Is the CCSD density matrix that of any state? Formic anhydride (C₂H₂O₃) with C1–O1 at 2 Å, (8e, 8o)

The model geometry is planar C2v, with these bond lengths in Å: C1–O1, C2–O3 1.18; C1–O2, C2–O2 1.36; C1–H1, C2–H2 1.10. Angles: C2–O2–C1 123°, O1–C1–O2 128°, H1–C1–O2 107°. Dihedral: C2–O2–C1–O1 0°. From there C1–O1 is set to 2 Å, the pieces moving rigidly. H is the Coulomb Hamiltonian of 8 electrons in the 8 natural orbitals of a ¹A′ CASSCF/6-31G solution, with 15 inner orbitals (14 a′, 1 a″) kept full. This finite model is defined by its integrals in double precision, and its lower bounds say nothing about the continuum.

Orbitals (Cs labels; main atomic weights):
1 (a′): σ(C2–O2); O2 2p 61%, C2 2p 23%
2 (a″): π(C2–O3); O3 2p 64%, C2 2p 34%
3 (a′): σ(C1–O1); O1 2p 53%, C1 2p 31%
4 (a″): π(C1–O1); O1 2p 62%, C1 2p 35%
5 (a″): π*(C1–O1); C1 2p 56%, O1 2p 38%
6 (a′): σ*(C1–O1); O1 2p 47%, C1 2p 30%
7 (a″): π*(C2–O3); C2 2p 57%, O3 2p 33%
8 (a′): σ*(C2–O2); C2 2p 34%, O2 2p 24%, C2 2s 22%

The determinant Φ with occupations |22220000⟩ lies at −300.9854 hartree. E is H's lowest singlet eigenvalue, in millihartree (mEh) from there, and −E will be called the correlation energy. Which positivity conditions do the CCSD moments break, and does that take the CCSD energy below E?

Energy bounds are rounded outwards (lower ones down, upper ones up), and the Hartree–Fock, MP2, CCSD and CCSD(T) energies towards E. The bounds' gaps, and the percentages that follow, come from the printed numbers.

⟨H⟩ is linear in the one- and two-electron density matrices (the moments), so its minimum under conditions that every state obeys is a lower bound, here certified in interval arithmetic. The minimizing moments are called the optimum. With annihilators a, occupations n = a†a and their total N, ⟨B†B⟩ ≥ 0 for any linear combination B of monomials aa (D), a†a† (Q) or a†a (G). For aaa (T1) or a†aa (T2), the three-electron terms cancel in ⟨B†B + BB†⟩ ≥ 0. The moments are spin-invariant, and obey the sum rules ⟨X(N − 8)⟩ = ⟨XS_z⟩ = 0 for X = 1 or a†a.

Full CI (900 ¹A′ functions) gives a state Ψ with the leading weights |22220000⟩ 0.650, |22202000⟩ 0.144, |22111100⟩ 0.072, |22020200⟩ 0.048, |22002200⟩ 0.031, |20220020⟩ 0.024. Ψ proves E ≤ −284.99 and is numerically exact, so a lower bound's gap to that is its own slack. MP2, CCSD (iterated from the CISD amplitudes) and CCSD(T) are floating-point values for the same H, on the restricted Hartree–Fock solution that Φ relaxes to. Its HOMO–LUMO gap is 0.49 hartree. In mEh from Φ, it lies at −96.92, MP2 at −151.40, CCSD at −270.88 and CCSD(T) at −294.86. Counted from Hartree–Fock, as is usual, the correlation energy would be only 188.07 mEh, and the shares of −E below would be 1.5 times as large.

The CCSD moments are symmetrized matrix elements between its left (Λ) and right states. They obey the sum rules and give its energy, but since the two states differ, squares need not be positive. Like the optima, they are uncertified. In this selection, n with no arrow counts both spins, and S is an orbital's spin.
rounded mean of | Ψ | CCSD | DQG+T1+T2 | DQG
n₁ | 1.982 | 1.982 | 1.982 | 1.979
n₂ | 1.926 | 1.924 | 1.926 | 1.921
n₃ | 1.748 | 1.807 | 1.741 | 1.756
n₄ | 1.543 | 1.807 | 1.562 | 1.609
n₅ | 0.456 | 0.181 | 0.438 | 0.389
n₆ | 0.254 | 0.206 | 0.260 | 0.250
n₇ | 0.073 | 0.074 | 0.073 | 0.076
n₈ | 0.018 | 0.018 | 0.018 | 0.021
a†₅↑a†₅↓a₄↓a₄↑ | −0.359 | −0.210 | −0.348 | −0.341
a†₆↑a†₆↓a₃↓a₃↑ | −0.256 | −0.173 | −0.259 | −0.259
a†₇↑a†₇↓a₂↓a₂↑ | −0.183 | −0.185 | −0.183 | −0.185
S₃·S₄ | −0.056 | −0.100 | −0.058 | −0.057
S₅·S₆ | −0.056 | −0.100 | −0.058 | −0.054

An eigenvalue is the least value of a condition's mean square over B with coefficients of norm 1. For the CCSD moments:
condition | eigenvalue | its operator B
D | −0.039 | 0.93 a₅↓a₅↑ + 0.19 a₅↓a₄↑ − 0.19 a₅↑a₄↓ + 0.18 a₄↓a₄↑ + …
Q | −0.038 | 0.66 a†₄↑a†₆↑ + 0.60 a†₃↑a†₅↑ − 0.45 a†₃↑a†₄↑ + 0.10 a†₅↑a†₆↑ + …
G | −0.080 | 0.52 a†₄↑a₅↑ + 0.52 a†₄↓a₅↓ − 0.42 a†₃↑a₆↑ − 0.42 a†₃↓a₆↓ + 0.15 n₅↑ + …
T1 | −0.065 | 0.54 a₅↓a₅↑a₃↑ + 0.48 a₅↓a₄↑a₃↑ − 0.48 a₆↑a₄↓a₄↑ − 0.29 a₅↑a₄↓a₃↑ + 0.26 a₆↑a₅↑a₄↓ + …
T2 | −0.13 | 0.46 a†₄↓a₅↓a₃↑ + 0.37 a†₄↑a₅↑a₃↑ + 0.29 n₅↓a₆↑ − 0.25 a†₅↓a₆↑a₄↓ − 0.24 n₄↓a₆↑ + …

CCSD violates D, for example on orbitals 4 [π(C1–O1)] and 5 [π*(C1–O1)]. Take B₁ = a₄↓a₄↑ and B₂ = a₅↓a₅↑.
rounded mean of | Ψ | CCSD
B₁†B₁ = n₄↑n₄↓ | 0.732 | 0.838
B₂†B₂ = n₅↑n₅↓ | 0.188 | 0.024
B₁†B₂ = a†₄↑a†₄↓a₅↓a₅↑ | −0.359 | −0.210
In the last column the cross term's size exceeds the Cauchy–Schwarz limit √(0.838×0.024) = 0.142. For B = B₁ + 3B₂, ⟨B†B⟩ = 0.838 + 9×0.024 − 6×0.210 = −0.206, against 0.270 in Ψ.

CCSD violates Q, for example on orbitals 3 [σ(C1–O1)], 4 [π(C1–O1)], 5 [π*(C1–O1)] and 6 [σ*(C1–O1)]. Take B₁ = a†₃↑a†₅↑ and B₂ = a†₄↑a†₆↑.
rounded mean of | Ψ | CCSD
B₁†B₁ = (1−n₃↑)(1−n₅↑) = 1 − n₃↑ − n₅↑ + n₃↑n₅↑ | 0.071 | 0.069
B₂†B₂ = (1−n₄↑)(1−n₆↑) = 1 − n₄↑ − n₆↑ + n₄↑n₆↑ | 0.172 | 0.062
B₁†B₂ = a₅↑a₃↑a†₄↑a†₆↑ = a†₄↑a†₆↑a₅↑a₃↑ | −0.084 | −0.091
In the last column the cross term's size exceeds the Cauchy–Schwarz limit √(0.069×0.062) = 0.065. For B = B₁ + B₂, ⟨B†B⟩ = 0.069 + 0.062 − 2×0.091 = −0.051, against 0.075 in Ψ.

CCSD violates G, for example on orbitals 3 [σ(C1–O1)], 4 [π(C1–O1)], 5 [π*(C1–O1)] and 6 [σ*(C1–O1)]. Take B₁ = a†₃↑a₄↓ and B₂ = a†₆↑a₅↓.
rounded mean of | Ψ | CCSD
B₁†B₁ = (1−n₃↑)n₄↓ = n₄↓ − n₃↑n₄↓ | 0.052 | 0.027
B₂†B₂ = n₅↓(1−n₆↑) = n₅↓ − n₅↓n₆↑ | 0.154 | 0.021
B₁†B₂ = a†₄↓a₃↑a†₆↑a₅↓ = a†₄↓a†₆↑a₅↓a₃↑ | −0.001 | −0.047
In the last column the cross term's size exceeds the Cauchy–Schwarz limit √(0.027×0.021) = 0.024. For B = B₁ + B₂, ⟨B†B⟩ = 0.027 + 0.021 − 2×0.047 = −0.046, against 0.204 in Ψ.

CCSD violates T1, for example on orbitals 3 [σ(C1–O1)], 4 [π(C1–O1)], 5 [π*(C1–O1)] and 6 [σ*(C1–O1)]. Take B₁ = a₆↓a₆↑a₄↑ and B₂ = a₆↑a₅↑a₃↓ (braces are anticommutators).
rounded mean of | Ψ | CCSD
{B₁†, B₁} = n₄↑n₆↑n₆↓ + (1−n₄↑)(1−n₆↑)(1−n₆↓) = 1 − n₄↑ − n₆↑ − n₆↓ + n₄↑n₆↑ + n₄↑n₆↓ + n₆↑n₆↓ | 0.202 | 0.041
{B₂†, B₂} = n₃↓n₅↑n₆↑ + (1−n₃↓)(1−n₅↑)(1−n₆↑) | 0.002 | −0.006
{B₁†, B₂} = −[n₆↑ + (1−n₆↑)]a†₄↑a†₆↓a₅↑a₃↓ = −a†₄↑a†₆↓a₅↑a₃↓ | 0.001 | 0.047
The last column's −0.006 for B₂ is already impossible, and the cross term makes it worse. For B = B₁ − B₂, ⟨B†B + BB†⟩ = 0.041 − 0.006 − 2×0.047 = −0.059, against 0.202 in Ψ.

CCSD violates T2, for example on orbitals 3 [σ(C1–O1)], 4 [π(C1–O1)], 5 [π*(C1–O1)] and 6 [σ*(C1–O1)]. Take B₁ = a†₃↓a₆↑a₄↑ and B₂ = a†₆↓a₆↑a₅↑.
rounded mean of | Ψ | CCSD
{B₁†, B₁} = (1−n₃↓)n₄↑n₆↑ + n₃↓(1−n₄↑)(1−n₆↑) = n₃↓ − n₃↓n₄↑ − n₃↓n₆↑ + n₄↑n₆↑ | 0.202 | 0.041
{B₂†, B₂} = n₅↑n₆↑(1−n₆↓) + (1−n₅↑)(1−n₆↑)n₆↓ | 0.002 | −0.006
{B₁†, B₂} = [n₆↑ + (1−n₆↑)]a†₄↑a†₆↓a₅↑a₃↓ = a†₄↑a†₆↓a₅↑a₃↓ | −0.001 | −0.047
The last column's −0.006 for B₂ is already impossible, and the cross term makes it worse. For B = B₁ + B₂, ⟨B†B + BB†⟩ = 0.041 − 0.006 − 2×0.047 = −0.059, against 0.202 in Ψ.

The lower bounds L are:
conditions | L | gap over −E | seconds
DQ | −1997.78 | 601% | 0.2
DQG | −297.80 | 4.5% | 0.4
DQG+T1 | −290.33 | 1.9% | 0.8
DQG+T1+T2 | −287.38 | 0.84% | 6.0
Each comes with an identity ⟨H⟩ − L = a sum of squares, which holds for any moments that obey the sum rules. Split by condition, the certificates found give, in mEh:
certificate | moments | D | Q | G | T1 | T2 | rounding | ⟨H⟩ − L
DQ | Ψ | 831.23 | 881.56 | – | – | – | 0.00 | 1712.79
DQ | CCSD | 834.29 | 892.62 | – | – | – | −0.01 | 1726.90
DQG | Ψ | 1.17 | 1.92 | 9.71 | – | – | 0.01 | 12.81
DQG | CCSD | 1.17 | 2.02 | 23.73 | – | – | 0.00 | 26.92
DQG+T1 | Ψ | 0.58 | 1.12 | 2.45 | 1.18 | – | 0.01 | 5.34
DQG+T1 | CCSD | 0.29 | 1.55 | 12.98 | 4.62 | – | 0.01 | 19.45
DQG+T1+T2 | Ψ | 0.14 | 0.09 | 1.01 | 0.02 | 1.12 | 0.01 | 2.39
DQG+T1+T2 | CCSD | 0.86 | 0.78 | 8.70 | 0.87 | 5.29 | 0.00 | 16.50

CCSD is at least 14.11 mEh above E (about 5.0% of −E), although no state has its moments. DQG+T1 already shows that CCSD(T) is below E, and DQG+T1+T2 puts it at least 7.48 mEh below (about 2.6% of −E). MP2 is at least 133.59 mEh above E (about 47% of −E).